Searching for the best lower bound from a fixed number of operators: the out-of-plane π and unpaired electrons of the radical [N]=N

The radical HN₂ (SMILES [N]=N, with its heavy atoms numbered from the left). It lies in the xy plane. Bond lengths in Å: N1–N2 1.16. We keep 3 electrons in 3 localized ROHF/6-31G* orbitals of the doublet, and freeze the other 12. Filled in the mean field: 1 = πz(N1–N2). Half filled: 2 = π*(N1–N2). Empty: 3 = πz*(N1–N2).

Let a_p and b_p remove an up and a down electron from orbital p, and E_pq = a_p†a_q + b_p†b_q. Then H = Σ h_pq E_pq + ½ Σ (pq|rs) (E_pq E_rs − δ_qr E_ps) is defined by these rounded integrals, with h_pq = h_qp and (pq|rs) = (qp|rs) = (rs|pq). Any others are set to zero. That can drop small repulsion integrals, apart from their mean field, which we add to h. With that and the rounding, this H is only a model of the active space. Energies are in millihartree.
h11 = −1573, h22 = −1320, h33 = −1224, h13 = −50
(11|11) = 552, (11|22) = 473, (11|33) = 555, (22|22) = 558, (22|33) = 515, (33|33) = 597
(12|12) = 15, (13|13) = 168, (23|23) = 23
(11|13) = −17, (22|13) = 71, (33|13) = 20
(12|23) = 9

E₀ is the lowest energy of this finite-basis H for 3 electrons with total spin 1/2. ⟨H⟩ is linear in the moments γ_pq = ⟨E_pq⟩ and Γ(pq|rs) = ⟨E_pq E_rs⟩ − δ_qr γ_ps, the spin-free one- and two-electron reduced density matrices (RDMs). As H is real, we can take the state to be real, with γ_pq = γ_qp and Γ(pq|rs) = Γ(rs|pq) = Γ(qp|sr). Minimizing ⟨H⟩ over all values of the moments that meet a chosen set of necessary conditions is a semidefinite program, and gives a lower bound (the variational 2-RDM method, or bootstrap).

Our operators are the excitations E_pq, the triplet excitations M_pq = √6 b_p†a_q, the singlet pairs S_pq = b_q a_p + b_p a_q, the triplet pairs T_pq = √6 a_q a_p, the hole pairs S† and T†, and c_p = √2 a_p and c†. The square roots only clear fractions. Averaging a state over all directions of its spin leaves γ and Γ unchanged, so we always do so, for trial states too. Then γ and Γ determine the averages of our operators' products. Normal ordering gives
⟨E_pq†E_rs⟩ = δ_pr γ_qs + Γ(qp|rs)
⟨M_pq†M_rs⟩ = 3δ_pr γ_qs − Γ(qp|rs) − 2Γ(qs|rp)
⟨S_pq†S_rs⟩ = Γ(pr|qs) + Γ(ps|qr)
For holes, add 2δ_pq w_rs + 2δ_rs w_pq − δ_ps w_rq − δ_rq w_ps to each Γ(pq|rs), where w = δ − γ.

The N-representability conditions that we impose are:
- Sum rules, two for the number of electrons and one for the total spin: R = Σ γ_pp − 3, R_pq = Σ_r Γ(pq|rr) − 2γ_pq and V = Σ Γ(pq|qp) are zero.
- Box bounds: 0 ≤ γ_pp ≤ 2, 0 ≤ Γ(pp|qq) ≤ 4, and any other γ is within ±1 and Γ within ±2.
- ⟨A†A⟩ ≥ 0 for each single operator A above.
- The square O†O has ⟨O†O⟩ ≥ 0 for every real combination O of the operators in a chosen basis, so that their moment matrix ⟨A†B⟩ is positive semidefinite. It has a block for each type of operator, and the constant 1 counts as type E. Complete blocks give the P (S, T), Q (S†, T†) and G (E, M) conditions.

This H is small enough to diagonalize, so we do that first. To make a trial state, we take the main kets of the exact lowest state, and optimize and round their amplitudes. This trial state, which we don't normalize, gives an upper bound. In its kets, pq creates the singlet pair a_p†b_q† + a_q†b_p†, pp creates a_p†b_p†, and a lone p creates a_p†.
ψ = 100|11 2⟩ − 20|33 2⟩ − 3|12 3⟩
Its energy is U ≈ −3016.873, and its correlation energy, counted from its first ket, is 34. The orbitals hold 1.92, 1.00 and 0.08 electrons. By the gap we mean U minus the lower bound, and by a gain or loss a rise or fall of the lower bound. We also solve with complete blocks beforehand, and use that bound and E₀ to judge our progress and decide when to stop.

We start with an empty basis. The bound is then −3839.

We may add 10 operators, and want the smallest gap. We first choose them greedily. At each step we look for single operators or small groups that would rule out the current minimizer, and shortlist them, mainly by cheap estimates that use ψ. We try each candidate by solving again, and keep the one that raises the bound most per operator. Those that we show or work through are picked afterwards: the winner, and a sample that favours large gains and violations. Choices are made before rounding, and ties or very near ties are broken arbitrarily. Gains, losses and computed bounds follow from the rounded gaps, so a very small gain or loss shows as zero. Moments, matrix entries, weights and other diagnostics are each rounded from unrounded values, so they can disagree in the last digits, or show as zero when small. Numbers are computed in floating point unless they are called proved. Proved bounds are rounded outwards, and the windows between them come from the printed numbers, as do percentages. By the minimizer we mean the optimal moments, taken near their analytic centre if they aren't unique.

The dual solution is a certificate: it writes ⟨H⟩ as the bound plus nonnegative terms, such as weighted squares. A term's slack is its value in ψ, so the slacks add up to the gap and show where the bound, or ψ, falls short. In a tight certificate, an operator's square can therefore have a large weight only if the operator nearly annihilates ψ. A certificate's split into squares isn't unique, so squares that we quote in different places can come from different splits.

Step 1. The gap is 822. We try 22 candidates, and show 14.
Terms with most slack, taking at most one from each block: 168(2 + Γ(13|13)) has 271; 97(2 + Γ(13|22)) has 196.
(a) The minimizer has Γ(13|22) = −2 (0.02 in ψ; coefficient 142 in ⟨H⟩, counting every term with this moment) and Γ(11|13) = 2 (0.03 in ψ; coefficient −34 in ⟨H⟩). For A = E13, B = E22, C = E11 and D = E31,
⟨A†A⟩ = γ33 + Γ(13|31) = 0
⟨A†B⟩ = Γ(13|22) = −2, ⟨B†B⟩ = γ22 + Γ(22|22) = 1
⟨A†C⟩ = γ13 + Γ(11|13) = 3, ⟨B†C⟩ = Γ(11|22) = 2, ⟨C†C⟩ = γ11 + Γ(11|11) = 4
⟨A†D⟩ = Γ(13|13) = −2, ⟨B†D⟩ = Γ(13|22) = −2, ⟨C†D⟩ = Γ(11|13) = 2, ⟨D†D⟩ = γ11 + Γ(13|31) = 2
So O = A + 0.8B − 0.7C + 0.7D has ⟨O†O⟩ = −13, against 0.8 in ψ.
Adding E11, E13, E22 and E31 would constrain Γ(13|13), Γ(13|22), Γ(11|13) and γ13, whose box-bound terms have slack 271 + 196 + 156 + 10 = 633. They gain 631.
(b) The minimizer has Γ(13|13) = −2 (−0.38 in ψ; coefficient 168 in ⟨H⟩), Γ(11|11) = 2 and Γ(33|33) = 0. For O = S33 + 0.6 S11,
⟨O†O⟩ = 2Γ(33|33) + 0.72Γ(11|11) + 2.4Γ(13|13) = 0.00 + 1.44 − 4.80 = −3.36, against 0.61 in ψ.
Adding S11 and S33 would constrain Γ(13|13), whose box-bound term has slack 271. They gain 285.
(c) The minimizer has Γ(13|22) = −2 (0.02 in ψ; coefficient 142 in ⟨H⟩), γ13 = 1 (0.02 in ψ; coefficient −100 in ⟨H⟩), Γ(12|23) = −2 (−0.06 in ψ; coefficient 18 in ⟨H⟩), γ11 = 2, γ33 = 0, Γ(11|22) = 2, Γ(12|21) = −1, Γ(22|33) = 0 and Γ(23|32) = 0. For O = M23 − 0.8 M21,
⟨O†O⟩ = [3γ33 − 2Γ(22|33) − Γ(23|32)] + 0.64[3γ11 − 2Γ(11|22) − Γ(12|21)] − 1.6[3γ13 − Γ(12|23) − 2Γ(13|22)] = 0.00 + 1.92 − 14.40 = −12.48, against 1.8 in ψ.
Adding M21 and M23 would constrain Γ(13|22), Γ(12|23) and γ13, whose box-bound terms have slack 196 + 35 + 10 = 241. They gain 87.
Gains from other candidates: E11, E13 and E22 → 336; M11, M13 and M33 → 364; M12 and M23 → 36; M13 and M31 → 302; S11 and S13 → 151; S11, S13 and S33 → 449; S11, S22 and S33 → 360; S12 and S23 → 71; S11†, S22† and S33† → 363; S11† and S33† → 297; S12† and S23† → 91.
We keep E11, E13, E22 and E31. To see why E22 and E11 go together, note that E22|11 2⟩ = 0.5 E11|11 2⟩. So this ket of ψ is annihilated by E22 − 0.5 E11. Its square averages to 0.039 in ψ, against 1.0 for E22 alone. The new certificate has E11 in the square of E13 + 0.68 E22 + 0.39 E31 − 0.36 E11, with weight 62, and its cross terms with E11 supply −45 of the coefficient −100 of γ13 in ⟨H⟩.

Step 2. The gap is 191.3. We try 22 candidates, and show 12.
(a) The minimizer has Γ(12|32) = −2 (0.00 in ψ; coefficient 18 in ⟨H⟩), Γ(23|23) = −2 (0.00 in ψ; coefficient 23 in ⟨H⟩), Γ(13|33) = −2 (−0.01 in ψ; coefficient 40 in ⟨H⟩), Γ(11|33) = 0.08, Γ(13|31) = 0.08, Γ(22|22) = 0.01 and Γ(33|33) = 0. For O = S13 + S22 + S33,
⟨O†O⟩ = [Γ(11|33) + Γ(13|31)] + 2Γ(22|22) + 2Γ(33|33) + 4Γ(12|32) + 4Γ(13|33) + 4Γ(23|23) = 0.16 + 0.02 + 0.00 − 8.00 − 8.00 − 8.00 = −23.82, against 0.1 in ψ.
Adding S13, S22 and S33 would constrain Γ(23|23), Γ(12|32) and Γ(13|33), whose box-bound terms have slack 46 + 36 + 24 = 106. They gain 107.7.
(b) The minimizer has Γ(12|32) = −2 (0.00 in ψ; coefficient 18 in ⟨H⟩) and Γ(12|23) = −2 (−0.06 in ψ; coefficient 18 in ⟨H⟩). For A = E23, B = E12, C = E21 and D = E32,
⟨A†A⟩ = γ33 + Γ(23|32) = 0
⟨A†B⟩ = Γ(12|32) = −2, ⟨B†B⟩ = γ22 + Γ(12|21) = 0.07
⟨A†C⟩ = γ13 + Γ(12|23) = −2.72, ⟨B†C⟩ = Γ(12|12) = −2, ⟨C†C⟩ = γ11 + Γ(12|21) = 0.99
⟨A†D⟩ = Γ(23|23) = −2, ⟨B†D⟩ = Γ(12|23) = −2, ⟨C†D⟩ = Γ(12|32) = −2, ⟨D†D⟩ = γ22 + Γ(23|32) = 0.92
So O = A + 0.9B + 0.9C + 0.8D has ⟨O†O⟩ = −19, against 1.3 in ψ.
Adding E12, E21, E23 and E32 would constrain Γ(23|23), Γ(12|32), Γ(12|23) and Γ(12|12), whose box-bound terms have slack 46 + 36 + 35 + 30 = 147. They gain 158.8.
Gains from other candidates: E12, E21 and E23 → 109.4; E21, E23 and E32 → 112.7; E33 → 26.0; M12, M21, M23 and M32 → 134.8; M12, M23 and M32 → 97.5; M13 and M33 → 26.0; S12 and S23 → 31.8; S13 and S22 → 35.5; S11†, S13†, S22† and S33† → 151.2; S13†, S22† and S33† → 95.8.
We keep E12, E21, E23 and E32.

If a square averages to −v at the minimizer, forcing it up to zero should raise the bound by about kv²/2, where k is its stiffness. A new operator often gains more than that, since it allows other squares too. One extra solve gives the stiffness of every square: 1/k = gᵀ(∇²Φ)⁻¹g, where g is the gradient of that average with respect to the independent moments, and Φ = −μ Σ log det is the interior-point solver's barrier, summed over the blocks and scalar inequalities, at the central path's point with μ = gap/200. These estimates can be a poor guide, so we leave them out at steps where box bounds account for much of the gap, and out of a step's table, or its set of worked examples, if that has an estimate far above the gap.

Step 3. The gap is 32.5. We try 21 candidates, and show 8.
Terms with most slack: the square of E13 + 0.34 E31 + 0.15 E22 − 0.11 E11 with weight 247 has 10; the square of S11† with weight 24 has 3.7; the square of M13 with weight 12 has 2.7.
The minimizer has γ13 = −0.36 (0.02 in ψ; coefficient −100 in ⟨H⟩), γ11 = 1.89, γ33 = 0.11, Γ(11|22) = 1.89, Γ(12|21) = −0.97, Γ(12|23) = 0.15, Γ(13|22) = 0.04, Γ(22|33) = 0.11 and Γ(23|32) = −0.03. For O = M23 + 0.4 M21,
⟨O†O⟩ = [3γ33 − 2Γ(22|33) − Γ(23|32)] + 0.16[3γ11 − 2Γ(11|22) − Γ(12|21)] + 0.8[3γ13 − Γ(12|23) − 2Γ(13|22)] = 0.14 + 0.46 − 1.05 = −0.45, against 0.65 in ψ.
Adding M21 and M23 would give the enlarged matrix the lowest eigenvalue −0.39, whose eigenvector's square has stiffness 23, which suggests a gain of 1.7. They gain 2.1.
Other candidates:
add | lowest eigenvector of the enlarged matrix | eigenvalue −v | eigenvector's square in ψ | k | kv²/2 | gain
1 | 0.6 E13 + 0.3 E31 − 0.3 E11 + 0.7 + … | −0.48 | 0.070 | 83 | 10 | 6.8
E33 | 0.7 E33 + 0.6 E13 + 0.4 E31 − 0.03 E11 + … | −1.6 | 0.24 | 6.7 | 8.6 | 6.8
M11, M13 | 0.7 M13 + 0.7 M11 | −2.0 | 0.11 | 4.7 | 9.4 | 6.9
M13, M31 | M13 − 0.3 M31 | −0.63 | 0.083 | 70 | 14 | 16.1
M13, M33 | 0.7 M13 − 0.7 M33 | −3.2 | 0.11 | 1.9 | 10 | 6.9
S11†, S33† | S11† + 0.3 S33† | −0.42 | 0.054 | 170 | 15 | 13.4
S13†, S33† | 0.9 S13† + 0.4 S33† | −0.37 | 0.46 | 18 | 1.2 | 1.6
We keep M13 and M31. Note that M13|33 2⟩ = −M31|11 2⟩. These kets have amplitudes −20 and 100 in ψ, so they cancel in M13 − 0.2 M31. Its square averages to 0.0027 in ψ, against 0.23 for M13 alone. The new certificate has M31 in the square of M13 − 0.22 M31, with weight 37, and its cross terms with M31 supply 49 of the coefficient 168 of Γ(13|13) in ⟨H⟩.

With 10 operators added, the bound is −3033.24 and the gap is 16.37.

Later choices can make earlier ones redundant, so we next try swaps. We take out each of the added operators in turn, try up to 20 likely others in its place, and list the best of them. For up to seven rounds we make the best swap, unless it gains very little. After the first round, a table may show only the best swap and a random sample of the others.

Swap 1. The gap is 16.37.
Terms with most slack: the square of E23 − 0.41 E12 + 0.25 E32 + 0.22 E21 with weight 58 has 8.5.
take out | gap without it | put in | gap then
E11 | 169.2 | M11 | 57.8
E12 | 64.4 | M11 | 48.4
E13 | 128.1 | M11 | 101.7
E21 | 65.5 | M11 | 37.0
E22 | 232.6 | M11 | 214.4
E23 | 92.4 | M11 | 63.9
E31 | 47.2 | M11 | 21.12
E32 | 67.5 | M11 | 51.6
M13 | 32.5 | 1 | 25.69
M31 | 32.5 | M11 | 25.61
These swaps would gain very little, if anything, so we stop.

A greedy search favours the blocks that it has already opened. So for each block that lacks more than 3 operators at the start, we also try filling it first, and using the others only once it stops gaining. In both stages we undo any last steps that gain little per operator. These are the operators picked, with the gap after each:
Block E first: E11, E13, E22 and E31 → 191.3; E12, E21, E23 and E32 → 32.5; the constant → 25.69.
Block M first: M13 and M31 → 520; M11 → 376; M33 → 165.9; M12, M21, M23 and M32 → 22.38; M22 → 20.91.
Block S first: S11, S13 and S33 → 373; S22 → 261.9; S12 and S23 → 190.4; S11† and S13† → 23.11; S33† → 7.35; S22† → 4.52.
Block S† first: S11† and S33† → 525; S13† → 260.7; S22† → 153.4; S12† and S23† → 97.8; S13 and S33 → 19.14; S11 → 10.31; S22 → 4.57.
We also try a beam search, with a tighter shortlist. It extends each basis by only its most promising candidates, and keeps the best four such bases of each size, counting those with equal gaps as one. It picks these, with the gap after each: S11† and S33† → 525; S13† → 260.7; S22† → 153.4; M13, M22 and M33 → 31.8; M31 → 4.05; S22 and S33 → 0.798.

We can also work downwards, by completing blocks and then repeatedly dropping the new operators that the certificate needs least, until few enough are left:
blocks completed | new operators | gap with them all | left after pruning | gap
all | 43 | 0.211 | M13, M22, M31, M33, S11, S13, S22, S11†, S13†, S33† | 48.8

The best choice that we kept is M13, M22, M31, M33, S22, S33, S11†, S13†, S22† and S33†, with a gap of 0.798 against the greedy 16.37. It has 2 operators in common with the greedy choice.

Completing every block, which gives all of P, Q and G, would leave a gap of 0.211. Adding the T1 and T2 conditions as well, ⟨O†O + OO†⟩ ≥ 0 for every cubic O, would leave 0.025.

For a proof in whole numbers, we take the conditions that we chose, and leave out operators or split blocks wherever that loses little. We then search for whole numbers near their sum-of-squares certificate for 100⟨H⟩, by lattice reduction and simulated annealing, having found nothing good enough for 10⟨H⟩, 20⟨H⟩ or 40⟨H⟩. Each Gram matrix Z below is given by its lower triangle. It is positive semidefinite, since in Gaussian elimination every pivot is positive, and so Σ Z_AB ⟨A†B⟩ ≥ 0.

M13: 13327
M31: −2724 557
M33: 1567 −321 190
M22: −566 116 −68 25
Pivots: 13327, 0.22, 3.5, 0.47

S22: 982
S33: 498 258
Pivots: 982, 5.5

S13†: 23416
S22†: 450 1410
S11†: −4175 375 920
S33†: −456 77 114 15
Pivots: 23416, 1401, 28, 0.03

Single squares, with |O|² = O†O: 528|E23|² + 5768|S13|²
Sum rules: −81855 R + 25010 R11 + 13300 R13 + 22290 R22 + 29074 R33 + 750 V
Subtract the averages of all these from 100⟨H⟩. For example, these coefficients of 100⟨H⟩ split as follows:
γ13: −10000 = −1926 (M) + 18524 (S†) − 26600 (sum rules) + 2 (remainder)
Γ(11|13): −3400 = −16700 (S†) + 13300 (sum rules)
Γ(12|21): 1500 = 1500 (sum rules)
Γ(12|23): 1800 = 1800 (M)
Γ(13|13): 16800 = 16344 (M) + 456 (S†)
Γ(13|22): 14200 = 900 (M) + 13300 (sum rules)
Γ(13|31): 16800 = 5768 (single squares) − 13884 (M) + 23416 (S†) + 1500 (sum rules)
Γ(13|33): 4000 = −7476 (M) − 1824 (S†) + 13300 (sum rules)
Γ(23|32): 2300 = 528 (single squares) + 272 (M) + 1500 (sum rules)
The remainder is −301777 + 2γ13 + 151Γ(22|22) + 50Γ(33|33), which by the box bounds is at least −301779.
So E₀ ≥ −301779/100. The computed bound was −3017.671, so this shorter proof gives up 0.119.

With the trial state, we have proved −3017.790 ≤ E₀ ≤ −3016.872, a window of 0.918, or 2.7% of ψ's correlation energy. Our earlier diagonalization gave E₀ ≈ −3016.898, so the lower bound is off by 0.892 and the upper by 0.026.